Li₃H⁹⁺ as an even chain, lowest π state: a lower bound from the local energy of a combination of Slater functions

An electron moves around these fixed nuclei, with positions (x, y, z) in bohr:
  1: charge 1 at (0, 0, −7.11)
  2: charge 3 at (0, 0, −3.51)
  3: charge 3 at (0, 0, 0.09)
  4: charge 3 at (0, 0, 3.69)
E is the lowest level that is odd in x. In atomic units, without the constant repulsion between the nuclei, H = −∇²/2 + V, where V is the sum over the nuclei of −(charge)/(distance from the nucleus). The lowest such state is χ = x times a positive function, as it has no nodes beyond those that its symmetry forces. Since ∇²χ = 0, ∇²(χf) = χΔf, where Δf = ∇²f + 2∇χ·∇f/χ.
A variational calculation with many Gaussians gives E ≈ −2.8709 (computed). The task is to prove a lower bound without a basis set.

Terms that are alike share a coefficient, and are written as sums:
  Σ is over all the nuclei
  Σ_A is over nucleus 1
  Σ_B is over nucleus 2
  Σ_C is over nucleus 3
  Σ_D is over nucleus 4
  Σ_K is over the pair (1, 2), 3.6 apart
  Σ_L is over the pair (2, 3), 3.6 apart
  Σ_M is over the pair (3, 4), 3.6 apart
Inside a sum, a is the electron's distance from the first nucleus and b from the second. So |∇a| = 1 and Δa = 4/a, and c = ∇a·∇b is the cosine of the angle between the directions to the two nuclei. Also r² = x² + y² + z².

For a positive function P, which may have cusps but no kink across a surface, the local energy of φ = χP is
  W = Hφ/φ = V − ΔP/(2P).
For any state ψ of this symmetry, integration by parts gives ⟨ψ|H − W|ψ⟩ = ∫|∇ψ − ψ∇φ/φ|²/2 ≥ 0, so E ≥ inf W (Barta's inequality). If P is a linear combination of fixed functions, W ≥ a given bound is one linear constraint on the coefficients for each point, so the best bound comes from linear programs, and needs no integrals. Only a few constraints are active. Adding a multiple of f to P changes W at the rate ((V − W)f − Δf/2)/P. The sum of these rates, weighted by the active constraints' Lagrange multipliers, is the rate at which the best bound starts to change, so it gives the coefficient's sign. The exception is an f that outgrows P far away, as a negative coefficient would then make P negative. Limits are for ε → 0⁺. Where W diverges, the constraint is that its leading coefficient is not negative, and the rates are those of that coefficient. The rates use the printed coefficients. Multipliers and optimized values are only computed. The multipliers add up to 1, apart from those where W diverges, and negligible ones are left out. “Proved” means that P > 0 and W ≥ the bound were verified for all configurations by interval arithmetic on boxes, with 1/r as a coordinate far away, and with each pole bounded through its coefficient. Proved bounds are rounded down, and the gaps and their percentages come from the bounds and E as printed.

Far away, W tends to −k²/2 if P falls off as exp(−kr), so the bound can only approach E if k ≤ √(−2E) ≈ 2.40. Start with equal orbitals on all the nuclei, P = Σ(exp(−2.3a)). At a nucleus, W has a pole with coefficient 4.6/P minus the charge. For one nucleus of each kind:
  nucleus 1: P ≈ 1.000, coefficient 3.600
  nucleus 2: P ≈ 1.001, coefficient 1.595
  nucleus 3: P ≈ 1.001, coefficient 1.595
  nucleus 4: P ≈ 1.000, coefficient 1.600
No pole is negative, and E ≥ −4.17 is proved, which leaves a gap of 1.3 to the computed E. W is lowest at (0, 0, −1.7), 1.8 from nuclei 2 and 3, which is constraint (1).

Each new term comes from a scan of simple ones, with exponents and constants sized from the variational calculation. Every candidate in turn is added, with all the coefficients roughly optimized, and is set aside if that fails or makes them very large. One of the rest is picked by how close its bound comes to the computed E, with a penalty for a long formula. The other candidates shown are sampled afterwards, favouring those that gain, but leaving out any that beat it or nearly tie. Pairs of the candidates shown are tried too, though some may be skipped. A pair is kept only if it looks clearly better than those tried that include the term picked and have no tiny coefficient. The search also tries dropping a term that it added earlier. These tries are reported only when they are adopted.

Round 1. About 120 candidates are tried for a term βf, including these:
  f = Σ_A(exp(−2.3a)), Δf = Σ_A((5.29 − 9.2/a) exp(−2.3a)).
  f = Σ_B(exp(−6a)), Δf = Σ_B((36 − 24/a) exp(−6a)).
  f = Σ_L((a − b)² exp(−1.15a − 1.15b)), Δf = Σ_L((8(a − b)/a − 4.6(a − b)²/a − 8(a − b)/b − 4.6(a − b)²/b + 4(1 − c) + 2.645(1 + c)(a − b)²) exp(−1.15a − 1.15b)).
  f = Σ_B(exp(−4a)), Δf = Σ_B((16 − 16/a) exp(−4a)).
  f = Σ_C(a³ exp(−2.3a)), Δf = Σ_C((18a − 23a² + 5.29a³) exp(−2.3a)). It outgrows P far away, so β ≥ 0.
  f = Σ_B(exp(−2.3a)/(5 + a)), Δf = Σ_B((−9.2/(a(5 + a)) + 5.29/(5 + a) − 4/(a(5 + a)²) + 4.6/(5 + a)² + 2/(5 + a)³) exp(−2.3a)).
With all the coefficients optimized again:
  f | rate at (1) | best β | bound
  Σ_A(exp(−2.3a)) | −0.00021 | no gain (meaning under about 1% of what is left to gain)
  Σ_B(exp(−6a)) | −0.0068 | no gain
  Σ_L((a − b)² exp(−1.15a − 1.15b)) | −2.0 | −1.1 | −4.03
  Σ_B(exp(−4a)) | −0.079 | −0.32 | −4.14
  Σ_C(a³ exp(−2.3a)) | 3.1 | 0.41 | −3.67
  Σ_B(exp(−2.3a)/(5 + a)) | −0.015 | −4.0 | −4.09
Keep Σ_C(a³ exp(−2.3a)), so that P = Σ(exp(−2.3a)) + β Σ_C(a³ exp(−2.3a)).
With β = 0.4, E ≥ −3.68 is proved, which leaves a gap of 0.81.
At the optimum, the active constraints are:
  (1) (0, 0, −2.02), 1.5 from nucleus 2: multiplier 0.75
  (2) (0, 0, −0.9), 0.99 from nucleus 3: multiplier 0.25

Round 2. About 120 candidates are tried for a term γf, including these:
  f = Σ_L(exp(−2a − 2b)), Δf = Σ_L((−8/a − 8/b + 8 + 8c) exp(−2a − 2b)).
  f = Σ_C(exp(−4a)), Δf = Σ_C((16 − 16/a) exp(−4a)).
  f = Σ_L(exp(−1.84a − 0.46b)), Δf = Σ_L((−7.36/a − 1.84/b + 0.2116(17 + 8c)) exp(−1.84a − 0.46b)).
  f = Σ_L((b² − a²) exp(−4b)), Δf = Σ_L((16a²/b − 32b − 16a² + 16ac + 16b²) exp(−4b)).
  f = Σ_M(b² exp(−2.3a)), Δf = Σ_M((10 − 9.2b²/a + 5.29b² − 9.2bc) exp(−2.3a)).
With all the coefficients optimized again:
  f | rates at (1), (2) | weighted sum | best γ | bound
  Σ_L(exp(−2a − 2b)) | 0.044, 0.022 | 0.039 | 2.0 | −3.59
  Σ_C(exp(−4a)) | −0.015, −0.17 | −0.054 | −0.32 | −3.65
  Σ_L(exp(−1.84a − 0.46b)) | 0.52, 0.0016 | 0.39 | 4.8 | −3.60
  Σ_L((b² − a²) exp(−4b)) | 0.057, 4.8 | 1.2 | 0.0072 | −3.66
  Σ_M(b² exp(−2.3a)) | −1.1, 21 | 4.4 | no gain
Keep Σ_L(exp(−2a − 2b)), so that P = Σ(exp(−2.3a)) + β Σ_C(a³ exp(−2.3a)) + γ Σ_L(exp(−2a − 2b)).
With γ = 2 and β = 0.38, E ≥ −3.6 is proved, which leaves a gap of 0.73.
At the optimum, the active constraints are:
  (1) (0, 0, 2.14), 1.6 from nucleus 4: multiplier 0.657
  (2) (0, 0, 1.14), 1.1 from nucleus 3: multiplier 0.34
  (3) (0, 0, −2), 1.5 from nucleus 2: multiplier 0.003

Round 3. About 120 candidates are tried for a term δf, including these:
  f = Σ_L(b exp(−2.3a)), Δf = Σ_L((4/b − 9.2b/a + 5.29b − 4.6c) exp(−2.3a)).
  f = Σ_D(a exp(−2.3a)), Δf = Σ_D((4/a − 13.8 + 5.29a) exp(−2.3a)).
  f = Σ_K(exp(−2.3b)/(5 + a)), Δf = Σ_K((−9.2/(b(5 + a)) + 5.29/(5 + a) − 4/(a(5 + a)²) + 4.6c/(5 + a)² + 2/(5 + a)³) exp(−2.3b)).
  f = Σ_M(exp(−2a − 2b)), Δf = Σ_M((−8/a − 8/b + 8 + 8c) exp(−2a − 2b)).
  f = Σ_M(exp(−1.84a − 0.46b)), Δf = Σ_M((−7.36/a − 1.84/b + 0.2116(17 + 8c)) exp(−1.84a − 0.46b)).
With all the coefficients optimized again:
  f | rates at (1), (2), (3) | weighted sum | best δ | bound
  Σ_L(b exp(−2.3a)) | −0.00011, −0.00045, −1.6 | −0.0050 | no gain
  Σ_D(a exp(−2.3a)) | 0.35, −0.080, −0.00035 | 0.20 | 0.26 | −3.57
  Σ_K(exp(−2.3b)/(5 + a)) | −0.0000058, −0.000039, −0.016 | −0.000065 | no gain
  Σ_M(exp(−2a − 2b)) | 0.046, 0.024, −0.000015 | 0.038 | 15 | −3.38
  Σ_M(exp(−1.84a − 0.46b)) | 0.17, 0.58, −0.029 | 0.31 | 2.2 | −3.39
Keep Σ_M(exp(−2a − 2b)), so that P = Σ(exp(−2.3a)) + β Σ_C(a³ exp(−2.3a)) + γ Σ_L(exp(−2a − 2b)) + δ Σ_M(exp(−2a − 2b)).
With δ = 20, γ = 30 and β = 0.3, E ≥ −3.4 is proved, which leaves a gap of 0.53.

Round 4. So far k = 2.3. Try other values in P = Σ(exp(−ka)) + β Σ_C(a³ exp(−ka)) + γ Σ_L(exp(−2a − 2b)) + δ Σ_M(exp(−2a − 2b)), optimizing the coefficients for each:
  k = 1.7: −3.14
  k = 1.9: −3.18
  k = 2: −3.21
  k = 2.2: −3.31
  k = 2.3: −3.38
Keep k = 1.7, so that P = Σ(exp(−1.7a)) + β Σ_C(a³ exp(−1.7a)) + γ Σ_L(exp(−2a − 2b)) + δ Σ_M(exp(−2a − 2b)).
With δ = 40, γ = 90 and β = 0.05, E ≥ −3.15 is proved, which leaves a gap of 0.28.
At the optimum, the active constraints are:
  (1) (1.25, 0, −0.69), 1.5 from nucleus 3: multiplier 0.52
  (2) (1.46, 0, −1.6), 2.2 from nucleus 3: multiplier 0.42
  (3) (1.1, 0, 1.2), 1.6 from nucleus 3: multiplier 0.06

Round 5. About 120 candidates are tried for a term ηf, including these:
  f = Σ_L((a + b)² exp(−0.85a − 0.85b)), Δf = Σ_L((8(a + b)/a − 3.4(a + b)²/a + 8(a + b)/b − 3.4(a + b)²/b + 4(1 + c) − 6.8(1 + c)(a + b) + 1.445(1 + c)(a + b)²) exp(−0.85a − 0.85b)).
  f = Σ_L(b exp(−1.7a)), Δf = Σ_L((4/b − 6.8b/a + 2.89b − 3.4c) exp(−1.7a)).
  f = Σ_L(ab exp(−2a − 2b)), Δf = Σ_L((4a/b + 4b/a − 12a − 12b + 2c + 8ab − 4ac − 4bc + 8abc) exp(−2a − 2b)).
  f = Σ_D(exp(−1.7a)/(5 + a)), Δf = Σ_D((−6.8/(a(5 + a)) + 2.89/(5 + a) − 4/(a(5 + a)²) + 3.4/(5 + a)² + 2/(5 + a)³) exp(−1.7a)).
  f = Σ_C(a exp(−4a)), Δf = Σ_C((4/a − 24 + 16a) exp(−4a)).
  f = Σ_L(exp(−0.85a − 0.85b)), Δf = Σ_L((−3.4/a − 3.4/b + 1.445(1 + c)) exp(−0.85a − 0.85b)).
  f = Σ_K(ab exp(−0.85a − 0.85b)), Δf = Σ_K((4a/b + 4b/a − 1.7a(3 + c) − 1.7b(3 + c) + 2c + 1.445ab(1 + c)) exp(−0.85a − 0.85b)).
With all the coefficients optimized again:
  f | rates at (1), (2), (3) | weighted sum | best η | bound
  Σ_L((a + b)² exp(−0.85a − 0.85b)) | 0.31, 3.4, −0.28 | 1.6 | 0.027 | −3.115
  Σ_L(b exp(−1.7a)) | −0.15, −0.47, −0.0052 | −0.28 | −0.11 | −3.112
  Σ_L(ab exp(−2a − 2b)) | 0.0023, 0.0064, −0.00052 | 0.0039 | 16 | −3.101
  Σ_D(exp(−1.7a)/(5 + a)) | −0.00063, −0.00016, −0.012 | −0.0011 | no gain
  Σ_C(a exp(−4a)) | −0.054, −0.016, −0.052 | −0.038 | −0.41 | −3.128
  Σ_L(exp(−0.85a − 0.85b)) | 0.075, 0.23, −0.022 | 0.13 | 0.43 | −3.106
  Σ_K(ab exp(−0.85a − 0.85b)) | −0.041, −0.015, −0.0058 | −0.028 | no gain
Keep Σ_L(ab exp(−2a − 2b)), so that P = Σ(exp(−1.7a)) + β Σ_C(a³ exp(−1.7a)) + γ Σ_L(exp(−2a − 2b)) + δ Σ_M(exp(−2a − 2b)) + η Σ_L(ab exp(−2a − 2b)).
With η = 20, δ = 90, γ = −6 and β = 0.04, E ≥ −3.11 is proved, which leaves a gap of 0.24.
At the optimum, the active constraints are:
  (1) (1.38, 0, 1.23), 1.8 from nucleus 3: multiplier 0.45
  (2) (1.33, 0, 1.18), 1.7 from nucleus 3: multiplier 0.31
  (3) (1.32, 0, 1.04), 1.6 from nucleus 3: multiplier 0.15
  (4) (1.01, 0, −0.76), 1.3 from nucleus 3: multiplier 0.09

Round 6. The term Σ_L(exp(−2a − 2b)) now adds little, as the others alone can reach −3.101.
Drop it, so that P = Σ(exp(−1.7a)) + β Σ_C(a³ exp(−1.7a)) + δ Σ_M(exp(−2a − 2b)) + η Σ_L(ab exp(−2a − 2b)).
With η = 20, δ = 90 and β = 0.04, E ≥ −3.11 is proved, which leaves a gap of 0.24.
At the optimum, the active constraints are:
  (1) (1.38, 0, 1.23), 1.8 from nucleus 3: multiplier 0.44
  (2) (1.33, 0, 1.18), 1.7 from nucleus 3: multiplier 0.31
  (3) (1.32, 0, 1.04), 1.6 from nucleus 3: multiplier 0.16
  (4) (1.01, 0, −0.76), 1.3 from nucleus 3: multiplier 0.09

Round 7. About 120 candidates are tried for a term γf, including these:
  f = Σ_B(a exp(−1.7a)), Δf = Σ_B((4/a − 10.2 + 2.89a) exp(−1.7a)).
  f = Σ_B(a² exp(−1.7a)), Δf = Σ_B((10 − 13.6a + 2.89a²) exp(−1.7a)).
  f = Σ_L(exp(−0.85a − 1.7b)), Δf = Σ_L((−3.4/a − 6.8/b + 0.7225(5 + 4c)) exp(−0.85a − 1.7b)).
  f = Σ_M(ab exp(−2a − 2b)), Δf = Σ_M((4a/b + 4b/a − 12a − 12b + 2c + 8ab − 4ac − 4bc + 8abc) exp(−2a − 2b)).
  f = Σ_L(exp(−1.36a − 0.34b)), Δf = Σ_L((−5.44/a − 1.36/b + 0.1156(17 + 8c)) exp(−1.36a − 0.34b)).
  f = Σ_K(exp(−1.7b)/(5 + a)), Δf = Σ_K((−6.8/(b(5 + a)) + 2.89/(5 + a) − 4/(a(5 + a)²) + 3.4c/(5 + a)² + 2/(5 + a)³) exp(−1.7b)).
With all the coefficients optimized again:
  f | rates at (1), (2), (3), (4) | weighted sum | best γ | bound
  Σ_B(a exp(−1.7a)) | −0.013, −0.014, −0.016, −0.14 | −0.025 | −0.11 | −3.099
  Σ_B(a² exp(−1.7a)) | −0.046, −0.050, −0.058, −0.31 | −0.073 | no gain
  Σ_L(exp(−0.85a − 1.7b)) | −0.011, −0.011, −0.012, 0.051 | −0.0056 | no gain
  Σ_M(ab exp(−2a − 2b)) | 0.0043, 0.0046, 0.0033, −0.00073 | 0.0038 | 20 | −3.040
  Σ_L(exp(−1.36a − 0.34b)) | −0.0069, −0.0074, −0.0087, −0.035 | −0.0099 | no gain
  Σ_K(exp(−1.7b)/(5 + a)) | −0.00027, −0.00029, −0.00036, −0.0062 | −0.00082 | −3.5 | −3.099
Keep Σ_M(ab exp(−2a − 2b)), so that P = Σ(exp(−1.7a)) + β Σ_C(a³ exp(−1.7a)) + δ Σ_M(exp(−2a − 2b)) + η Σ_L(ab exp(−2a − 2b)) + γ Σ_M(ab exp(−2a − 2b)).
With γ = 20, η = 40, δ = 0 and β = 0.027, E ≥ −3.044 is proved, which leaves a gap of 0.17.

In all, P = Σ(exp(−1.7a)) + 0.027 Σ_C(a³ exp(−1.7a)) + 40 Σ_L(ab exp(−2a − 2b)) + 20 Σ_M(ab exp(−2a − 2b))
gives E ≥ −3.044. The gap is 6.0% of the binding energy, −E.